Two-electron density-matrix bounds for disulfur monoxide (SSO), (12e, 9o)

The model geometry is Cs, with these bond lengths in Å: S1–O 1.47; S1–S2 1.90. Angle: S2–S1–O 118°. H is the Coulomb Hamiltonian of 12 electrons in the 9 natural orbitals of a ¹A′ CASSCF/cc-pVDZ solution, with 14 inner orbitals (12 a′, 2 a″) kept full. This finite model is defined by its integrals in double precision, and its lower bounds say nothing about the continuum.

Orbitals (Cs labels; main atomic weights):
1 (a′): nonbonding; S1 3s 45%, S2 3p 24%
2 (a′): σ(S1–S2); S2 3p 44%, S1 3p 40%
3 (a″): π(S1–O, S1–S2); S1 3p 54%, S2 3p 36%
4 (a′): mixed; O 2p 74%, S1 3p 18%
5 (a′): σ(S1–O); O 2p 73%, S2 3p 12%
6 (a″): nonbonding π; O 2p 64%, S2 3p 32%
7 (a″): π*(S1–O, S1–S2); S1 3p 42%, S2 3p 28%
8 (a′): σ*(S1–O, S1–S2); S1 3p 27%, S2 3p 19%, O 2p 16%, non-valence 20%
9 (a′): σ*(S1–O, S1–S2); S1 3p 44%, O 2p 15%, non-valence 24%

The determinant Φ with occupations |222222000⟩ lies at −869.8382 hartree. E is H's lowest singlet eigenvalue, in millihartree (mEh) from there, and −E will be called the correlation energy. How closely does each positivity condition bound E, and what does it forbid?

Energy bounds are rounded outwards (lower ones down, upper ones up). The gaps and percentages that follow come from the printed numbers, and are rounded down where marked ≥.

⟨H⟩ is linear in the one- and two-electron density matrices (the moments), so its minimum under conditions that every state obeys is a lower bound, here certified in interval arithmetic. The minimizing moments are called the optimum. With annihilators a, occupations n = a†a and their total N, ⟨B†B⟩ ≥ 0 for any linear combination B of monomials aa (D), a†a† (Q) or a†a (G). For aaa (T1) or a†aa (T2), the three-electron terms cancel in ⟨B†B + BB†⟩ ≥ 0. The moments are spin-invariant, and obey the sum rules ⟨X(N − 12)⟩ = ⟨XS_z⟩ = 0 for X = 1 or a†a. So the 12 electrons form 21 singlet and 45 triplet pairs, and the 6 holes 6 and 9. The 918 distinct moments fill blocks of these sizes.
operators | A′ | A″
D, Q, spin 0 | 27 | 18
D, Q, spin 1 | 18 | 18
G, spin 0 | 45 | 36
G, spin 1 | 45 | 36
T1, spin 1/2 | 124 | 116
T1, spin 3/2 | 38 | 46
T2, spin 1/2 | 378 | 351
T2, spin 3/2 | 162 | 162

H couples Φ by V = 153 mEh to a function with occupations |222220200⟩ that lies Δ = 600 above it, so those two alone reach about Δ/2 − √(V² + Δ²/4) = −37. Full CI (1,292 ¹A′ functions) gives a state Ψ with the leading weights |222222000⟩ 0.915, |222220200⟩ 0.027, |222211110⟩ 0.013, |222121101⟩ 0.0088, |222112011⟩ 0.0058, |220222200⟩ 0.0048 and occupations 1.995, 1.992, 1.982, 1.971, 1.965, 1.917, 0.104, 0.042, 0.032. Ψ proves E ≤ −137.726 and is numerically exact, so a lower bound's gap to that is its own slack. Among cheaper upper bounds, CISD (102 functions) gives −124.2, CISDT (394 functions) gives −130.6 and CISDTQ (879 functions) gives −136.99.

In the ladder, Pauli caps each spin orbital at one electron. An eigenvalue is the least value of a condition's mean square over B with coefficients of norm 1, and the last column has those below −10⁻⁵ of the next two conditions, at each optimum.
conditions | E ≥ | gap | gap over −E | seconds | eigenvalues
D | −11568 | 11430.274 | 8299% | 0.5 | Q −5.0, G −30
D+Pauli | −9442 | 9304.274 | 6756% | 0.4 | Q −1.0, G −10
DQ | −803 | 665.274 | 483% | 0.5 | G −1.4, T1 −0.31
DG | −171.9 | 34.174 | 25% | 0.7 | Q −0.087, T1 −0.072
DQG | −149.10 | 11.374 | 8.3% | 0.8 | T1 −0.0046, T2 −0.0071
DQG+T1 | −147.09 | 9.364 | 6.8% | 1.8 | T2 −0.0048
DQG+T2 | −138.435 | 0.709 | 0.51% | 16 | –
DQG+T1+T2 | −138.435 | 0.709 | 0.51% | 17 | –

D alone lets orbital 2 [σ(S1–S2)] hold 4.78 electrons, and Pauli closes 19% of the D gap.

The D+Pauli optimum violates Q, for example on orbital 6 [nonbonding π]. For B = a†₆↑a†₆↓, B†B = (1−n₆↑)(1−n₆↓) = 1 − n₆↑ − n₆↓ + n₆↑n₆↓ has the mean 0.029 in Ψ, but −0.785 in that optimum. In all, Q closes 93% of the D+Pauli gap. Imposing this inequality alone gains next to nothing.

The DQ optimum violates G, for example on orbitals 5 [σ(S1–O)], 6 [nonbonding π], 7 [π*(S1–O, S1–S2)] and 8 [σ*(S1–O, S1–S2)]. Take B₁ = a†₇↑a₆↑, B₂ = a†₇↓a₆↓ and B₃ = a†₅↑a₈↑.
rounded mean of | Ψ | DQ
B₁†B₁ = n₆↑(1−n₇↑) = n₆↑ − n₆↑n₇↑ | 0.947 | 0.780
B₂†B₂ = n₆↓(1−n₇↓) = n₆↓ − n₆↓n₇↓ | 0.947 | 0.780
B₃†B₃ = (1−n₅↑)n₈↑ = n₈↑ − n₅↑n₈↑ | 0.016 | 0.162
B₁†B₂ = a†₆↑a₇↑a†₇↓a₆↓ = −a†₆↑a†₇↓a₇↑a₆↓ | 0.011 | 0.004
B₁†B₃ = a†₆↑a₇↑a†₅↑a₈↑ = −a†₅↑a†₆↑a₈↑a₇↑ | 0.049 | 0.345
B₂†B₃ = a†₆↓a₇↓a†₅↑a₈↑ = −a†₅↑a†₆↓a₈↑a₇↓ | 0.065 | 0.346
For B = B₁ + B₂ − 2B₃, the last column gives ⟨B†B⟩ = 0.780 + 0.780 + 4×0.162 + 2×0.004 − 4×0.345 − 4×0.346 = −0.548, against 1.524 in Ψ. In all, G closes 98% of the DQ gap. Imposing this 3×3 block alone gives E ≥ −788, or 2.3% of the gain from G. All of G on these 4 orbitals gives E ≥ −679, or 19% of that gain.

The DG optimum violates Q, for example on orbitals 3 [π(S1–O, S1–S2)], 6 [nonbonding π] and 7 [π*(S1–O, S1–S2)]. Take B₁ = a†₇↑a†₇↓, B₂ = a†₆↑a†₆↓ and B₃ = a†₃↑a†₃↓.
rounded mean of | Ψ | DG
B₁†B₁ = (1−n₇↑)(1−n₇↓) = 1 − n₇↑ − n₇↓ + n₇↑n₇↓ | 0.933 | 0.906
B₂†B₂ = (1−n₆↑)(1−n₆↓) = 1 − n₆↑ − n₆↓ + n₆↑n₆↓ | 0.029 | 0.029
B₃†B₃ = (1−n₃↑)(1−n₃↓) = 1 − n₃↑ − n₃↓ + n₃↑n₃↓ | 0.005 | 0.010
B₁†B₂ = a₇↓a₇↑a†₆↑a†₆↓ = a†₆↑a†₆↓a₇↓a₇↑ | −0.161 | −0.195
B₁†B₃ = a₇↓a₇↑a†₃↑a†₃↓ = a†₃↑a†₃↓a₇↓a₇↑ | −0.067 | −0.139
B₂†B₃ = a₆↓a₆↑a†₃↑a†₃↓ = a†₃↑a†₃↓a₆↓a₆↑ | 0.011 | −0.010
For B = B₁ + 2B₂ + 2B₃, the last column gives ⟨B†B⟩ = 0.906 + 4×0.029 + 4×0.010 − 4×0.195 − 4×0.139 − 8×0.010 = −0.354, against 0.245 in Ψ. In all, Q closes 67% of the DG gap. Imposing this 3×3 block alone gives E ≥ −169.7, or 9.6% of the gain from Q. All of Q on these 3 orbitals gives E ≥ −168.4, or 15% of that gain.

The DQG optimum violates T1, for example on orbitals 4 [mixed], 5 [σ(S1–O)] and 9 [σ*(S1–O, S1–S2)]. For B = a₉↑a₅↑a₄↑ (braces are anticommutators), {B†, B} = n₄↑n₅↑n₉↑ + (1−n₄↑)(1−n₅↑)(1−n₉↑) = 1 − n₄↑ − n₅↑ − n₉↑ + n₄↑n₅↑ + n₄↑n₉↑ + n₅↑n₉↑ has the mean 0.0020 in Ψ, but −0.0002 in that optimum. In all, T1 closes 18% of the DQG gap. Imposing this inequality alone gains next to nothing. All of T1 on these 3 orbitals gains next to nothing.

The DQG optimum violates T2, for example on orbitals 4 [mixed] and 8, 9 [σ*(S1–O, S1–S2)]. For B = a†₈↑a₉↑a₄↑, {B†, B} = n₄↑(1−n₈↑)n₉↑ + (1−n₄↑)n₈↑(1−n₉↑) = n₈↑ − n₄↑n₈↑ + n₄↑n₉↑ − n₈↑n₉↑ has the mean 0.0034 in Ψ, but −0.0008 in that optimum. In all, T2 closes 94% of the DQG gap. Imposing this inequality alone gives E ≥ −149.07, or 0.3% of the gain from T2. All of T2 on these 3 orbitals gives E ≥ −148.92, or 1.7% of that gain.

The DQG+T1 optimum violates T2, for example on orbitals 1 [nonbonding], 2 [σ(S1–S2)] and 8, 9 [σ*(S1–O, S1–S2)]. Take B₁ = a†₁↓a₉↑a₂↓ and B₂ = a†₁↓a₈↓a₁↑.
rounded mean of | Ψ | DQG+T1
{B₁†, B₁} = (1−n₁↓)n₂↓n₉↑ + n₁↓(1−n₂↓)(1−n₉↑) = n₁↓ − n₁↓n₂↓ − n₁↓n₉↑ + n₂↓n₉↑ | 0.0042 | 0.0063
{B₂†, B₂} = n₁↑(1−n₁↓)n₈↓ + (1−n₁↑)n₁↓(1−n₈↓) | 0.0010 | −0.0002
{B₁†, B₂} = [(1−n₁↓) + n₁↓]a†₂↓a†₉↑a₈↓a₁↑ = a†₂↓a†₉↑a₈↓a₁↑ | −0.0013 | −0.0018
The last column's −0.0002 for B₂ is already impossible, and the cross term makes it worse. For B = B₁ + 3B₂, ⟨B†B + BB†⟩ = 0.0063 − 9×0.0002 − 6×0.0018 = −0.0063, against 0.0054 in Ψ. In all, T2 closes 92% of the DQG+T1 gap. Imposing this 2×2 block alone gives E ≥ −147.02, or 0.8% of the gain from T2. All of T2 on these 4 orbitals gives E ≥ −146.92, or 2.0% of that gain.

The optima's moments, here and above, are uncertified. In this selection, n with no arrow counts both spins, and S is an orbital's spin.
rounded mean of | Ψ | DQG+T1+T2 | DQG+T1 | DQG | DQ
n₁ | 1.995 | 1.995 | 1.992 | 1.991 | 1.936
n₂ | 1.992 | 1.992 | 1.989 | 1.989 | 1.967
n₃ | 1.982 | 1.981 | 1.978 | 1.977 | 1.938
n₄ | 1.971 | 1.970 | 1.967 | 1.965 | 1.683
n₅ | 1.965 | 1.964 | 1.961 | 1.960 | 1.675
n₆ | 1.917 | 1.916 | 1.907 | 1.907 | 1.644
n₇ | 0.104 | 0.106 | 0.123 | 0.127 | 0.440
n₈ | 0.042 | 0.043 | 0.046 | 0.046 | 0.364
n₉ | 0.032 | 0.033 | 0.037 | 0.038 | 0.353
a†₇↑a†₇↓a₆↓a₆↑ | −0.161 | −0.162 | −0.176 | −0.176 | −0.349
a†₈↑a†₈↓a₅↓a₅↑ | −0.070 | −0.071 | −0.080 | −0.081 | −0.321
a†₇↑a†₇↓a₃↓a₃↑ | −0.067 | −0.068 | −0.076 | −0.077 | −0.079
S₆·S₇ | −0.017 | −0.016 | −0.015 | −0.014 | −0.007
S₅·S₈ | −0.015 | −0.015 | −0.015 | −0.015 | −0.012

So −138.435 ≤ E ≤ −137.726. CISD provably holds at least 124.2/149.10 ≥ 83.2% of the correlation energy by DQG, and 124.2/138.435 ≥ 89.7% by DQG+T1+T2.